Vibrational levels v = 0 to 5 of ¹²⁰Sn³¹P

The ²Π state of ¹²⁰Sn³¹P, not rotating and with electron spin ignored, is modelled in cm⁻¹ on the whole line by

H = −1.342 d²/dx² + V, V = 30110y² + 200y³ − 2000y⁴ − 2900y⁵ + 3600y⁶, y = 1 − e⁻ˣ < 1.

Here x = 1.4(r − 2.356) for a bond length r in Å, and the reduced mass 24.615 u gives the kinetic coefficient K = 1.342. V was fitted to CCSD(T)/def2-TZVPP energies from 2.14 to 2.67 Å (rms error 0.5 cm⁻¹ about its unrounded minimum) and made to keep a single well outside that range; the rounded numbers define H.

Enclose the eigenvalues E₀ < … < E₅. Could a single Morse curve have these 6 levels? All claims are about this model, not about experiment.

Bounds, including derived ones and any figure marked "at least", are rounded outwards (lower ones down, upper ones up). Unless stated otherwise, widths and differences come from the printed numbers.

A lower bound on E₅ from a trial function needs one on E₆ first. The Morse curve M = 28900y² lies under V, since V − M ≈ 1210y² + 200y³ − 2000y⁴ − 2900y⁵ + 3600y⁶ is never negative for y ≤ 1 (Sturm's theorem). Its levels, 393.8721(v + ½) − 1.342(v + ½)², are lower bounds by the min–max principle: E₀ ≥ 196.6, E₁ ≥ 587.7, E₂ ≥ 976.2, E₃ ≥ 1362.1, E₄ ≥ 1745.2, E₅ ≥ 2125.7 and E₆ ≥ 2503.4.

As trial functions take φ_v = exp(−(149.004 − v)x − 149.5e⁻ˣ) L_v^(298.008 − 2v)(299e⁻ˣ), with L a Laguerre polynomial. They are the eigenfunctions of a Morse curve close to 29994(y + 2.68×10⁻⁵)², and their mean energies ε and variances σ² are rational. Kato's inequalities, ε − σ²/(β − ε) ≤ E_v ≤ ε + σ²/(ε − α) for E_(v−1) ≤ α < ε < β ≤ E_(v+1), pass each level's best bound so far to its neighbour. Going down, the first step is 2167.057852 − 1.4382/(2503.4 − 2167.057852) for E₅. Going up from E₀ ≤ 200.61915, the first step is 599.734852 + 0.2547/399.115702 for E₁.

v | ε | σ² | lower | upper
0 | 200.619149 | 0.1462 | 200.61878 | 200.61915
1 | 599.734852 | 0.2547 | 599.73420 | 599.73550
2 | 995.931973 | 0.44062 | 995.93085 | 995.93309
3 | 1389.215144 | 0.53615 | 1389.21377 | 1389.21651
4 | 1779.588935 | 0.69316 | 1779.58714 | 1779.59072
5 | 2167.057852 | 1.4382 | 2167.05357 | 2167.06157

Lehmann's method uses all functions at once: if (H − λ)(H − 2503.4) is negative on a j-dimensional space, at least j levels lie between λ and 2503.4, and as at most 6 lie below that, E_(6−j) > λ. Take exp(−(144.004 + k)x − 149.5e⁻ˣ) for k = 0, …, N − 1, which span φ₀ to φ₅ at N = 6. With Ritz values from above, the widths, in parts per million of the fundamental (399.1 cm⁻¹), are as follows. The first row is the table above, and the others are taken before rounding. Only the first row's time includes optimizing the exponents.

functions | E₀ | E₁ | E₂ | E₃ | E₄ | E₅ | time
one each | 0.93 | 3.3 | 5.6 | 6.9 | 9.0 | 20 | 700 ms
N = 6 | <0.001 | 0.0069 | 0.16 | 0.59 | 1.8 | 10 | 8 ms
N = 10 | <0.001 | <0.001 | <0.001 | <0.001 | 0.013 | 1.9 | 9 ms
N = 14 | <0.001 | <0.001 | <0.001 | <0.001 | <0.001 | <0.001 | 10 ms

For v = 3, ε is provably below E_v (by 6.6×10⁻⁵), so the mean alone would have been a false upper bound. The best of these enclosures for ¹²⁰Sn³¹P, rounded outwards, are:

v | E_v | E_v − 2E_(v−1) + E_(v−2)
0 | [200.61897, 200.61898] | –
1 | [599.73453, 599.73454] | –
2 | [995.93185, 995.93186] | [−2.91826, −2.91822]
3 | [1389.21521, 1389.21522] | [−2.91398, −2.91394]
4 | [1779.58874, 1779.58875] | [−2.90985, −2.90981]
5 | [2167.05642, 2167.05643] | [−2.90587, −2.90583]

A Morse spectrum has equal second differences, so these levels are not one. Extrapolating it from the lowest three gives 10E₂ − 15E₁ + 6E₀ for v = 5. That lies in [2167.01422, 2167.01453], and is too low by at least 0.041 cm⁻¹.

Gaps and ratios use the printed bounds unless stated. Intermediate decimals and uncertified values are each rounded from full precision.